Casimir bounds for Fe₇ as a polyhedron of 7 triangles and 1 pentagon

All 7 sites are Fe³⁺ (s = 5/2). H = Σ J Sᵢ·Sⱼ over 13 bonds (model values, cm⁻¹):
J = 50 on 1–2, 1–3, 1–4, 2–3, 2–6, 2–7, 3–4, 3–6, 4–5, 4–6, 5–6, 5–7, 6–7
Bound E₀, the lowest of its 279,936 energies, by splitting H into solvable pieces.

Bounds, including those in the coupled state's steps, are rounded outwards (lower ones down, upper ones up). Gaps, the slack and its shares come from the printed numbers.

If H is a sum of pieces, E₀ is at least the sum of their lowest eigenvalues. S(A) sums the spins on the sites A, so S(A)² = Σ s(s+1) + 2Σ Sᵢ·Sⱼ. Two such spins of sizes a and b, coupled to c (written a ⊗ b → c), have S(A)·S(B) = [c(c+1) − a(a+1) − b(b+1)]/2. Images are under (2 4)(5 7).

Minimizing each bond, E₀ ≥ −13×50×(5/2)×(5/2 + 1) = −5687.5. That would need S₆·S(2,3,4,5,7) = −5×8.75 = −43.75, below its minimum −33.75.

A star is a site with some of its neighbours. A linear program shares the couplings among stars:
  25 S₆·S(2,3,4,5,7) ≥ −25×(5/2)×(25/2 + 1) = −843.75
  25 S₂·S(1,3,6,7) ≥ −25×(5/2)×(10 + 1) = −687.5; likewise S₄·S(1,3,5,6)
  25 S₃·S(1,2,4,6) ≥ −25×(5/2)×(10 + 1) = −687.5
  25 S₁·S(2,3,4) ≥ −25×(5/2)×(15/2 + 1) = −531.25
  25 S₅·S(4,6,7) ≥ −25×(5/2)×(15/2 + 1) = −531.25; likewise S₇·S(2,5,6)
Pairs in several pieces get their full J: 2×25 = 50 on 1–2, 1–3, 2–3, 2–6, 2–7, 3–6, 5–6, 5–7 (and pairs equivalent by symmetry). So E₀ ≥ −843.75 − 2×687.5 − 687.5 − 531.25 − 2×531.25 = −4500. No weights do better: ⟨Sᵢ·Sⱼ⟩ = −6.875 on 1–2, 1–4, 5–6, 6–7; −7.5 on 1–3, 3–6; −6.25 on 2–3, 2–6, 3–4, 4–6, 5–7; −8.125 on 2–7, 4–5 obeys all such inequalities at this energy. But it makes S(2,6,7)² = 26.25 + 2×(−6.25 − 8.125 − 6.875) = −16.25, below its minimum 0.75.

Adding triangles:
  12.5 S₁·S(2,4) ≥ −12.5×(5/2)×(5 + 1) = −187.5
  12.5 S(1,2,3)² ≥ 12.5×(1/2)×(3/2) = 9.375; likewise S(1,3,4)²
  12.5 S₂·S(1,7) ≥ −12.5×(5/2)×(5 + 1) = −187.5; likewise S₄·S(1,5)
  12.5 S(2,3,6)² ≥ 12.5×(1/2)×(3/2) = 9.375; likewise S(3,4,6)²
  12.5 S(2,6,7)² ≥ 12.5×(1/2)×(3/2) = 9.375; likewise S(4,5,6)²
  12.5 S₅·S(4,7) ≥ −12.5×(5/2)×(5 + 1) = −187.5; likewise S₇·S(2,5)
  12.5 S(5,6,7)² ≥ 12.5×(1/2)×(3/2) = 9.375
Pairs in several pieces get their full J: 25 + 2×12.5 = 50 on 1–2, 2–7, 5–7; 2×25 = 50 on 1–3, 2–3, 2–6, 3–6, 5–6 (and pairs equivalent by symmetry). Subtract the squares' s(s+1) terms, 262.5×8.75 = 2296.875. So E₀ ≥ −187.5 + 2×9.375 − 2×187.5 + 2×9.375 + 2×9.375 − 2×187.5 + 9.375 − 2296.875 = −3168.75. Bicliques such as S(1,6)·S(2,3,4) gain nothing.

S(A)², S(B)² and S(A)·S(B) commute, so mixed pieces are solvable too, bonded or not:
  50 S₂·S(1,3,6,7) + 12.5 S(1,3,6,7)² is least at 5/2 ⊗ 5 → 5/2: 50×(−15) + 12.5×30 = −375 [2 images]
  −25 S₁·S(5,6,7) + 12.5 S(5,6,7)² is least at 5/2 ⊗ 5/2 → 5: −25×6.25 + 12.5×8.75 = −46.875
  −25 S₃·S(5,7) + 12.5 S(5,7)² is least at 5/2 ⊗ 2 → 9/2: −25×5 + 12.5×6 = −50
  −25 S₁·S₆ ≥ −25×(5/2)×(5/2) = −156.25
Pairs in several pieces get their full J: 2×25 = 50 on 1–3, 3–6, 5–6, 5–7; 25 − 25 = 0 on 1–5, 3–5; 2×25 − 2×25 = 0 on 1–6 (and pairs equivalent by symmetry). Subtract the squares' s(s+1) terms, 162.5×8.75 = 1421.875. So E₀ ≥ −2×375 − 46.875 − 50 − 156.25 − 1421.875 = −2425.

Any state's mean energy bounds E₀ from above. A collinear state with 2, 3, 5 down frustrates 1–4, 2–3, 4–6, 6–7 and gives −9×312.5 + 4×312.5 = −1562.5. In a coupled state Sᵢ acts as gᵢS(A) (projection theorem), with g = 1 at first. Joining A to B adds the energy K times the product S(A)·S(B), where K = Σ J gᵢgⱼ over the bonds between them:
  Align S(1,6) to 5: g = 1/2.
  S(1,6) with S₃, 5 ⊗ 5/2 → 9/2: product (24.75 − 30 − 8.75)/2 = −7, K = 2×50×(1/2) = 50, energy −350; g scales by (30 − 7)/24.75 = 92/99 and 7/99.
  S(1,3,6) with S₄, 9/2 ⊗ 5/2 → 2: product (6 − 24.75 − 8.75)/2 = −13.75, K = 2×50×(46/99) + 50×(7/99) = 50, energy −687.5; g scales by (24.75 − 13.75)/6 = 11/6 and −5/6.
  S(1,3,4,6) with S₂, 2 ⊗ 5/2 → 1/2: product (0.75 − 6 − 8.75)/2 = −7, K = 2×50×(23/27) + 50×(7/54) = 275/3, energy −1925/3; g scales by (6 − 7)/0.75 = −4/3 and 7/3.
  S(1,2,3,4,6) with S₅, 1/2 ⊗ 5/2 → 3: product (12 − 0.75 − 8.75)/2 = 1.25, K = 50×(10/9) + 50×(−92/81) = −100/81, energy −125/81; g scales by (0.75 + 1.25)/12 = 1/6 and 5/6.
  S(1…6) with S₇, 3 ⊗ 5/2 → 1/2: product (0.75 − 12 − 8.75)/2 = −10, K = 50×(7/18) + 50×(5/6) + 50×(−46/243) = 12550/243, energy < −516.4.
So E₀ ≤ −350 − 687.5 − 1925/3 − 125/81 − 516.4 < −2197.1, with S = 1/2.

method | certified E₀ | relative gap to −2323.3
13 bonds | ≥ −5687.5 | 145%
+ 71 stars | ≥ −4500.0 | 94%
+ 7 triangles | ≥ −3168.8 | 36%
+ 11 bicliques | ≥ −3168.8 | 36%
5 pieces as above | ≥ −2425.0 | 4.4%
SDP, ⟨O†O⟩ ≥ 0 for O linear in the spins (13 moments, <0.1 s) | ≥ −2693.4 | 16%
SDP, O quadratic (140 moments, <0.1 s) | ≥ −2380.9 | 2.5%
collinear | ≤ −1562.5 | 33%
coupled | ≤ −2197.1 | 5.4%
matrix-product state (54 multiplets kept, S = 1/2, 0.8 s) | ≤ −2323.3 | 0

Uncertified ⟨Sᵢ·Sⱼ⟩, averaged over images, in the matrix-product state (coupled state in brackets): −5.47 (−6.18) on 1–2, −3.34 (−3.50) on 1–3, −0.96 (−0.94) on 2–3, −4.40 (−6.18) on 2–6, −4.12 (−1.25) on 2–7, −4.59 (−3.50) on 3–6, −0.86 (0.24) on 5–6, −6.93 (−8.33) on 5–7. The last split's slack, −2323.3 + 2425 = 101.7, divides among its pieces by how far their means in that state (from unrounded correlations) exceed their minima:
piece | mean | minimum | share with images
50 S₂·S(1,3,6,7) + 12.5 S(1,3,6,7)² | −354.1 | −375 | 41%
−25 S₃·S(5,7) + 12.5 S(5,7)² | −19 | −50 | 30%
−25 S₁·S(5,6,7) + 12.5 S(5,6,7)² | −24.5 | −46.875 | 22%
−25 S₁·S₆ | −149.9 | −156.25 | 6%
Rounding makes the shares total 99%.